Rydberg blockade on an 8×4 array, at detuning Δ = 0

32 atoms sit on a square grid of spacing 1:
  1  2  3  4
  5  6  7  8
  9 10 11 12
 13 14 15 16
 17 18 19 20
 21 22 23 24
 25 26 27 28
 29 30 31 32
A radius of 2.1 blockades 134 pairs. No such pair may be doubly excited. In units of half the Rabi frequency, H = −Σ σˣᵢ − Δk on the allowed configurations, where k counts excited atoms and Δ = 0. Bound the lowest energy E₀.

Bounds, including those on Hψ/ψ, ⟨k⟩ and the cliques' levels, are rounded outwards (lower ones down, upper ones up). Widths come from the printed bounds.

Keeping the blockade only inside the cliques {1,2,5,6}, {3,4,8}, {7,10,11,12,15}, {9,13,14,17}, {16,19,20,24}, {18,21,22,23,26}, {25,29,30}, {27,28,31,32} enlarges the space, which can only lower the energy. Each clique is then a superatom whose drive grows as √size, with lowest level −√5 > −2.237, −√4 = −2 and −√3 > −1.733, so E₀ ≥ −2×2.237 − 4×2 − 2×1.733 = −15.94.

Off-diagonal elements are ≤ 0, so E₀ ≥ min Hψ/ψ for any ψ > 0 (Barta). The N(k) configurations with k excitations leave at most F(k) atoms free to be excited. Take ψ = 0.5ᵏ. Then Hψ/ψ (last column) is lowest for an excited set that leaves the most free:
k | N | such a set | its free atoms | F | −k/0.5 − 0.5F ≥
0 | 1 | {} | {1…32} | 32 | −16
1 | 32 | {1} | {4,7,8,10…32} | 26 | −15
2 | 362 | {1,4} | {10,11,13…32} | 22 | −15
3 | 1804 | {1,4,10} | {16,17,19…32} | 16 | −14
4 | 4083 | {1,4,10,16} | {17,21,22,23,25…32} | 12 | −14
5 | 3908 | {1,4,10,16,17} | {23,26…32} | 8 | −14
6 | 1300 | {1,4,10,16,17,29} | {23,27,28,32} | 4 | −14
7 | 100 | {1,4,10,16,17,23,29} | {32} | 1 | −14.5
8 | 2 | {1,4,10,16,17,23,29,32} | {} | 0 | −16
So this ψ gives E₀ ≥ −16.00. From above, ψ = 0.4ᵏ weights the rows by N×0.16ᵏ, mostly k = 0 (3.9%), k = 1 (19.8%), k = 2 (35.8%), k = 3 (28.5%), k = 4 (10.3%) and k = 5 (1.6%). The unrounded weights give ⟨k⟩ ≥ 2.268, so E₀ ≤ −(2/0.4)⟨k⟩ ≤ −11.34.

Now let ψ be any function of k. Barta gives E₀ ≥ −14.25 if every ratio r(k) = ψ(k+1)/ψ(k) has F(k)r(k) ≤ 14.25 − k/r(k−1). Rounding each down:
  r(0) = 14.25/32 → 0.4453
  r(1) = (14.25 − 1/0.4453)/26 → 0.4617
  r(2) = (14.25 − 2/0.4617)/22 → 0.4508
  r(3) = (14.25 − 3/0.4508)/16 → 0.4746
  r(4) = (14.25 − 4/0.4746)/12 → 0.4851
  r(5) = (14.25 − 5/0.4851)/8 → 0.4928
  r(6) = (14.25 − 6/0.4928)/4 → 0.5186
  r(7) = (14.25 − 7/0.5186)/1 → 0.7521
and finally 14.25 − 8/0.7521 ≈ 3.6 ≥ 0. This is a tridiagonal eigenproblem with squared off-diagonals (k+1)F(k) = 32, 52, 66, 64, 60, 48, 28, 8. Rayleigh's upper bound replaces F(k) by its mean (k+1)N(k+1)/N(k), giving 32, 2²×362/32 ≈ 45.3, 3²×1804/362 ≈ 44.9, 4²×4083/1804 ≈ 36.2, 5²×3908/4083 ≈ 23.9, 6²×1300/3908 ≈ 12.0, 7²×100/1300 ≈ 3.77, 8²×2/100 ≈ 1.28.

Or each excited atom brings its own factor:
atoms | neighbours | factor | true occupation ≈
1, 4, 29, 32 | 1: {2,3,5,6,9} | 0.64 | 0.16
2, 3, 30, 31 | 2: {1,3…7,10} | 0.47 | 0.07
5, 8, 25, 28 | 5: {1,2,6,7,9,10,13} | 0.49 | 0.09
9, 12, 21, 24 | 9: {1,5,6,10,11,13,14,17} | 0.51 | 0.07
13, 16, 17, 20 | 13: {5,9,10,14,15,17,18,21} | 0.49 | 0.09
6, 7, 26, 27 | 6: {1,2,3,5,7…11,14} | 0.3 | 0.04
10, 11, 22, 23 | 10: {2,5,6,7,9,11…15,18} | 0.43 | 0.05
14, 15, 18, 19 | 14: {6,9,10,11,13,15…19,22} | 0.38 | 0.05
Of the 11,592 configurations, none is worse than the first of these three:
  {1,4,11,13,20,22,29,32} excited, none free: −4/0.64 − 2/0.43 − 2/0.49 ≥ −14.983
  {1,8,10,17,20,27,29} excited, none free: −2/0.64 − 3/0.49 − 1/0.43 − 1/0.3 ≥ −14.907
  {3,5,12,14,21,28,30} excited, none free: −2/0.47 − 2/0.49 − 2/0.51 − 1/0.38 ≥ −14.891
So E₀ ≥ −14.983, against −16.00 with one factor.

Barta's and Rayleigh's bounds, each optimized separately, with parameters counted after symmetry and widths relative to the 11.5769 that driving provably gains:
  ψ(k), from the two tridiagonal eigenvalues (8 parameters): [−14.2479, −11.3726], 25%
  a factor per excited atom (8 parameters): [−14.8793, −11.5015], 29%
  × a function of k (15 parameters, 0.1 s): [−13.6046, −11.5216], 18%
  × a factor per free atom (23 parameters, 0.3 s): [−11.9392, −11.5724], 3.2%
  × pair factors at distance 2 in the blockade graph (70 parameters, 3 s): [−11.7167, −11.5739], 1.2%
  eigenvector (all 11,592 configurations): [−11.5770, −11.5769]

Elsewhere ψ(k) gives [−6.31, −5.72] at Δ = −4, [−22.83, −17.69] at Δ = 2 and [−160.41, −160.06] at Δ = 20. For large Δ the ends approach −8Δ − 8/Δ and −8Δ − 1.28/Δ.